Quantum Max Cut on a tetrakis hexahedron

On 14 qubits, hᵢⱼ = (1 − SWAPᵢⱼ)/2 projects on a singlet. Bound the top eigenvalue λ of Σ hᵢⱼ over the 36 edges 1–2, 1–4, 1–6, 1–7, 2–3, 2–4, 2–7, 2–12, 2–13, 3–4, 3–10, 3–12, 4–5, 4–6, 4–10, 5–6, 5–9, 5–10, 6–7, 6–8, 6–9, 7–8, 7–13, 7–14, 8–9, 8–14, 9–10, 9–11, 9–14, 10–11, 10–12, 11–12, 11–14, 12–13, 12–14, 13–14.

Bounds are rounded outwards (lower ones down, upper ones up). Percentages come from the printed bounds, and the share of λ that the matching achieves is rounded down.

Any state's score bounds λ from below. A maximum cut, {1,2,3,5,6,8,10,11,13,14} | {4,7,9,12}, misses 1–2, 1–6, 2–3, 2–13, 3–10, 5–6, 5–10, 6–8, 8–14, 10–11, 11–14, 13–14, and scores 24/2 as a product state. Singlets on the matching 1–7, 2–13, 3–10, 4–5, 6–8, 9–11, 12–14 leave 1/4 on the other edges, and score 7 + 29/4 = 14.25.

From above, a star of d edges has Σh ≤ (d+1)/2, so the positive parts of 2⟨h⟩ − 1 form a fractional matching. Its dual, yᵢ + yⱼ ≥ 1 with y = 1/2 on every vertex, gives λ ≤ (36 + 7)/2 = 21.5.

Squares of Hermitian operators are nonnegative, and expand by h² = h and {hᵢⱼ, hᵢₖ} = (hᵢⱼ + hᵢₖ − hⱼₖ)/2. Images are under the 48 symmetries generated by (3 13)(4 7)(5 8)(10 14), (2 4 6 7)(3 5 8 13)(9 14 12 10) and (1 3)(6 10)(7 12)(8 11).
  (3 − 2(h₁,₂ + h₁,₄ + h₂,₄))² = 9 − 6(h₁,₂ + h₁,₄ + h₂,₄), weight 1, 24 images
The weighted sum is ≥ 0, with constant 24×9 = 216. Each coefficient of −h should reach 12:
  24 edges like 1–2: 2×6 = 12
  12 edges like 2–4: 2×6 = 12
So λ ≤ 216/12 = 18.

Diagonalization certifies 16.3212 ≤ λ ≤ 16.3213. Measured from the lower end, the stars are 32% off and these squares 10%. At level k of a hierarchy, a semidefinite program finds the best sum of squares of degree-k polynomials in Paulis or swaps:
  Pauli level 1 (7 moments): λ ≤ 22.5001, 38% off
  swap level 1 (102 moments): λ ≤ 16.6865, 2.2% off
  Pauli level 2 (102 moments, 0.2 s): λ ≤ 16.6244, 1.9% off

Uncertified ⟨h⟩ at swap level 1 (in brackets, the top eigenstate), for one edge of each symmetry class: 0.51 (0.54) on 1–2, 0.37 (0.29) on 2–4.

Total spin 7 scores 0. For each lower total spin S, the top eigenvalue, and its bound from swap level 1 with ⟨hS²⟩ = S(S+1)⟨h⟩ imposed:
  S = 6, irrep [13,1], dimension 14 − 1 = 13: 4.5; bound 4.520
  S = 5, irrep [12,2], dimension 91 − 14 = 77: 8.419; bound 8.621
  S = 4, irrep [11,3], dimension 364 − 91 = 273: 11.581; bound 11.804
  S = 3, irrep [10,4], dimension 1001 − 364 = 637: 14.053; bound 14.213
  S = 2, irrep [9,5], dimension 2002 − 1001 = 1001: 15.329; bound 15.800
  S = 1, irrep [8,6], dimension 3003 − 2002 = 1001: 16.095; bound 16.576
  S = 0, irrep [7,7], dimension 3432 − 3003 = 429: 16.321; bound 16.628
Only S = 0 and 1 have bounds reaching λ.

By the printed squares alone, the matching achieves 14.25/18 ≥ 79.1% of λ.